Two-electron density-matrix bounds for NF⁺ at 2 Å, (7e, 6o)

The bond is stretched from 1.17 to 2 Å. H is the Coulomb Hamiltonian of 7 electrons in the 6 natural orbitals of a ²B₁ CASSCF/def2-SVP solution, with 4 inner orbitals (4 a₁) kept full. This finite model is defined by its integrals in double precision, and its lower bounds say nothing about the continuum.

Orbitals (C2v labels; main atomic weights):
1 (b₁): F 2pπ
2 (a₁): σ on F; F 2p 78%, N 2p 11%
3 (b₂): π; F 2p 52%, N 2p 48%
4 (b₁): N 2pπ
5 (b₂): π*; N 2p 52%, F 2p 48%
6 (a₁): N 2pσ

The determinant Φ with occupations |222100⟩ and unpaired spins up lies at −152.8264 hartree. E is H's lowest doublet eigenvalue, in millihartree (mEh) from there, and −E will be called the correlation energy. How closely does each positivity condition bound E, and what does it forbid?

Energy bounds are rounded outwards (lower ones down, upper ones up). The gaps and percentages that follow come from the printed numbers, and are rounded down where marked ≥.

⟨H⟩ is linear in the one- and two-electron density matrices (the moments), so its minimum under conditions that every state obeys is a lower bound, here certified in interval arithmetic. The minimizing moments are called the optimum. With annihilators a, occupations n = a†a and their total N, ⟨B†B⟩ ≥ 0 for any linear combination B of monomials aa (D), a†a† (Q) or a†a (G). For aaa (T1) or a†aa (T2), the three-electron terms cancel in ⟨B†B + BB†⟩ ≥ 0. With S_z = S = 1/2, the sum rules are ⟨X(N↑ − 4)⟩ = ⟨X(N↓ − 3)⟩ = ⟨XS₊⟩ = 0 for X = 1 or a†a. They fix 6 ↑↑, 12 ↑↓ and 3 ↓↓ electron pairs, and 1, 6 and 3 hole pairs. The 276 distinct moments fill blocks of these sizes.
operators | A₁ | A₂ | B₁ | B₂
D, Q, ΔS_z = 0 | 12 | 8 | 8 | 8
D, Q, ΔS_z = ±1 | 3 | 4 | 4 | 4
G, ΔS_z = 0 | 24 | 16 | 16 | 16
G, ΔS_z = ±1 | 12 | 8 | 8 | 8
T1, ΔS_z = ±1/2 | 22 | 24 | 22 | 22
T1, ΔS_z = ±3/2 | 4 | 8 | 4 | 4
T2, ΔS_z = ±1/2 | 78 | 72 | 78 | 78
T2, ΔS_z = ±3/2 | 22 | 24 | 22 | 22

H couples Φ by V = 310 mEh to a function with occupations |220120⟩ that lies Δ = 100 above it, so those two alone reach about Δ/2 − √(V² + Δ²/4) = −264. Full CI (54 ²B₁ functions) gives a state Ψ with the leading weights |222100⟩ 0.456, |220120⟩ 0.294, |221110⟩ 0.219, |211111⟩ 0.0088, |202102⟩ 0.0072, |200122⟩ 0.0058 and occupations 1.999, 1.954, 1.164, 1.001, 0.836, 0.046. With such a weight, Φ may lie well above the Hartree–Fock determinant, which would make relative gaps look smaller. Another doublet lies only about 4.2 mEh higher, so an optimum may resemble a mixture of states more than Ψ. Ψ proves E ≤ −313.609 and is numerically exact, so a lower bound's gap to that is its own slack. Among cheaper upper bounds, CISD (23 functions) gives −297.2, CISDT (44 functions) gives −305.0 and CISDTQ (53 functions) gives −313.539, with excitations counted by orbital occupations.

In the ladder, Pauli caps each spin orbital at one electron. An eigenvalue is the least value of a condition's mean square over B with coefficients of norm 1, and the last column has those below −10⁻⁵ of the next two conditions, at each optimum.
conditions | E ≥ | gap | gap over −E | seconds | eigenvalues
D | −4160 | 3846.391 | 1226% | 0.03 | Q −2.5, G −8.9
D+Pauli | −4093 | 3779.391 | 1205% | 0.03 | Q −1.0, G −4.7
DQ | −1314 | 1000.391 | 319% | 0.04 | G −1.4, T1 −0.49
DG | −373.9 | 60.291 | 19% | 0.06 | Q −0.33, T1 −0.31
DQG | −324.88 | 11.271 | 3.6% | 0.08 | T1 −0.011, T2 −0.017
DQG+T1 | −321.34 | 7.731 | 2.5% | 0.1 | T2 −0.016
DQG+T2 | −313.998 | 0.389 | 0.12% | 0.6 | T1 −0.00030
DQG+T1+T2 | −313.985 | 0.376 | 0.12% | 0.7 | –

D alone lets orbital 4 [N 2pπ] hold 3.48 electrons, and Pauli closes 1.7% of the D gap.

The D+Pauli optimum violates Q, for example on orbitals 1 [F 2pπ] and 4 [N 2pπ]. For B = a†₁↑a†₄↑, B†B = (1−n₁↑)(1−n₄↑) = 1 − n₁↑ − n₄↑ + n₁↑n₄↑ has the rounded mean 0.000 in Ψ, but −1.000 in that optimum. In all, Q closes 74% of the D+Pauli gap. Imposing this inequality alone gains next to nothing. All of Q on these 2 orbitals gives E ≥ −3870, or 8.0% of the gain from Q.

The DQ optimum violates G, for example on orbitals 3 [π], 4 [N 2pπ] and 5 [π*]. Take B₁ = a†₃↑a₄↓ and B₂ = a†₅↑a₄↓.
rounded mean of | Ψ | DQ
B₁†B₁ = (1−n₃↑)n₄↓ = n₄↓ − n₃↑n₄↓ | 0.001 | 0.060
B₂†B₂ = n₄↓(1−n₅↑) = n₄↓ − n₄↓n₅↑ | 0.002 | 0.028
B₁†B₂ = −n₄↓a†₅↑a₃↑ | 0.000 | 0.437
In the last column the cross term's size exceeds the Cauchy–Schwarz limit √(0.060×0.028) = 0.041. For B = B₁ − B₂, ⟨B†B⟩ = 0.060 + 0.028 − 2×0.437 = −0.786, against 0.003 in Ψ. In all, G closes 99% of the DQ gap. Imposing this 2×2 block alone gains next to nothing. All of G on these 3 orbitals gives E ≥ −1271, or 4.3% of the gain from G.

The DG optimum violates Q, for example on orbital 1 [F 2pπ]. For B = a†₁↑a†₁↓, B†B = (1−n₁↑)(1−n₁↓) = 1 − n₁↑ − n₁↓ + n₁↑n₁↓ has the rounded mean 0.000 in Ψ, but −0.117 in that optimum. In all, Q closes 81% of the DG gap. Imposing this inequality alone gives E ≥ −360.8, or 27% of the gain from Q.

The DQG optimum violates T1, for example on orbitals 2 [σ on F], 4 [N 2pπ] and 6 [N 2pσ]. Take B₁ = a₄↓a₂↓a₂↑ and B₂ = a₆↓a₄↑a₂↓ (braces are anticommutators).
rounded mean of | Ψ | DQG
{B₁†, B₁} = n₂↑n₂↓n₄↓ + (1−n₂↑)(1−n₂↓)(1−n₄↓) = 1 − n₂↑ − n₂↓ − n₄↓ + n₂↑n₂↓ + n₂↑n₄↓ + n₂↓n₄↓ | 0.161 | 0.168
{B₂†, B₂} = n₂↓n₄↑n₆↓ + (1−n₂↓)(1−n₄↑)(1−n₆↓) | 0.005 | 0.000
{B₁†, B₂} = −[n₂↓ + (1−n₂↓)]a†₂↑a†₄↓a₆↓a₄↑ = −a†₂↑a†₄↓a₆↓a₄↑ | 0.027 | 0.033
In the last column B₂ has a mean square of about zero, which by Cauchy–Schwarz leaves no room for such a cross term. For B = B₁ − 4B₂, ⟨B†B + BB†⟩ = 0.168 + 16×0.000 − 8×0.033 = −0.096, against 0.025 in Ψ. In all, T1 closes 31% of the DQG gap. Imposing this 2×2 block alone gives E ≥ −324.72, or 4.5% of the gain from T1. All of T1 on these 3 orbitals gives E ≥ −324.06, or 23% of that gain.

The DQG optimum violates T2, for example on orbitals 2 [σ on F], 4 [N 2pπ] and 6 [N 2pσ]. Take B₁ = a†₄↑a₂↓a₂↑ and B₂ = a†₄↓a₆↓a₂↓.
rounded mean of | Ψ | DQG
{B₁†, B₁} = n₂↑n₂↓(1−n₄↑) + (1−n₂↑)(1−n₂↓)n₄↑ = n₄↑ + n₂↑n₂↓ − n₂↑n₄↑ − n₂↓n₄↑ | 0.160 | 0.156
{B₂†, B₂} = n₂↓(1−n₄↓)n₆↓ + (1−n₂↓)n₄↓(1−n₆↓) | 0.005 | 0.000
{B₁†, B₂} = −[n₂↓ + (1−n₂↓)]a†₂↑a†₄↓a₆↓a₄↑ = −a†₂↑a†₄↓a₆↓a₄↑ | 0.027 | 0.033
In the last column B₂ has a mean square of about zero, which by Cauchy–Schwarz leaves no room for such a cross term. For B = B₁ − 4B₂, ⟨B†B + BB†⟩ = 0.156 + 16×0.000 − 8×0.033 = −0.108, against 0.024 in Ψ. In all, T2 closes 97% of the DQG gap. Imposing this 2×2 block alone gives E ≥ −324.66, or 2.0% of the gain from T2. All of T2 on these 3 orbitals gives E ≥ −323.97, or 8.4% of that gain.

The DQG+T1 optimum violates T2, for example on orbitals 1 [F 2pπ], 2 [σ on F], 3 [π], 4 [N 2pπ] and 5 [π*]. Take B₁ = a†₁↓a₄↑a₃↑, B₂ = a†₁↓a₅↑a₄↑ and B₃ = a†₂↓a₃↑a₂↑, with {B₂†, B₃} = 0.
rounded mean of | Ψ | DQG+T1
{B₁†, B₁} = (1−n₁↓)n₃↑n₄↑ + n₁↓(1−n₃↑)(1−n₄↑) = n₁↓ − n₁↓n₃↑ − n₁↓n₄↑ + n₃↑n₄↑ | 0.00137 | 0.00577
{B₂†, B₂} = (1−n₁↓)n₄↑n₅↑ + n₁↓(1−n₄↑)(1−n₅↑) | 0.00185 | 0.00463
{B₃†, B₃} = n₂↑(1−n₂↓)n₃↑ + (1−n₂↑)n₂↓(1−n₃↑) | 0.00180 | 0.00171
{B₁†, B₂} = −[(1−n₁↓)n₄↑ − n₁↓(1−n₄↑)]a†₃↑a₅↑ = (n₁↓ − n₄↑)a†₃↑a₅↑ | 0.00067 | 0.00485
{B₁†, B₃} = [n₃↑ + (1−n₃↑)]a†₂↓a†₄↑a₂↑a₁↓ = a†₂↓a†₄↑a₂↑a₁↓ | 0.00059 | 0.00184
For B = B₁ − B₂ − B₃, the last column gives ⟨B†B + BB†⟩ = 0.00577 + 0.00463 + 0.00171 − 2×0.00485 − 2×0.00184 = −0.00127, against 0.00250 in Ψ. In all, T2 closes 95% of the DQG+T1 gap. Imposing this 3×3 block alone gains next to nothing. All of T2 on these 5 orbitals gives E ≥ −321.16, or 2.4% of the gain from T2.

The optima's moments, here and above, are uncertified. In this selection, n with no arrow counts both spins, and S is an orbital's spin.
rounded mean of | Ψ | DQG+T1+T2 | DQG+T1 | DQG | DQ
n₁ | 1.999 | 1.970 | 1.952 | 1.913 | 1.443
n₂ | 1.954 | 1.952 | 1.933 | 1.926 | 1.440
n₃ | 1.164 | 1.186 | 1.219 | 1.244 | 1.097
n₄ | 1.001 | 1.000 | 1.000 | 0.997 | 1.005
n₅ | 0.836 | 0.843 | 0.830 | 0.847 | 0.969
n₆ | 0.046 | 0.048 | 0.067 | 0.072 | 1.046
a†₅↑a†₅↓a₃↓a₃↑ | −0.375 | −0.363 | −0.354 | −0.341 | −0.079
a†₆↑a†₆↓a₂↓a₂↑ | −0.127 | −0.128 | −0.155 | −0.165 | −0.129
a†₅↑a†₅↓a₂↓a₂↑ | −0.007 | −0.006 | −0.009 | −0.019 | −0.004
S₃·S₄ | −0.114 | −0.105 | −0.092 | −0.087 | −0.330
S₄·S₅ | −0.107 | −0.100 | −0.091 | −0.087 | −0.336

So −313.985 ≤ E ≤ −313.609. CISD provably holds at least 297.2/324.88 ≥ 91.4% of the correlation energy by DQG, and 297.2/313.985 ≥ 94.6% by DQG+T1+T2.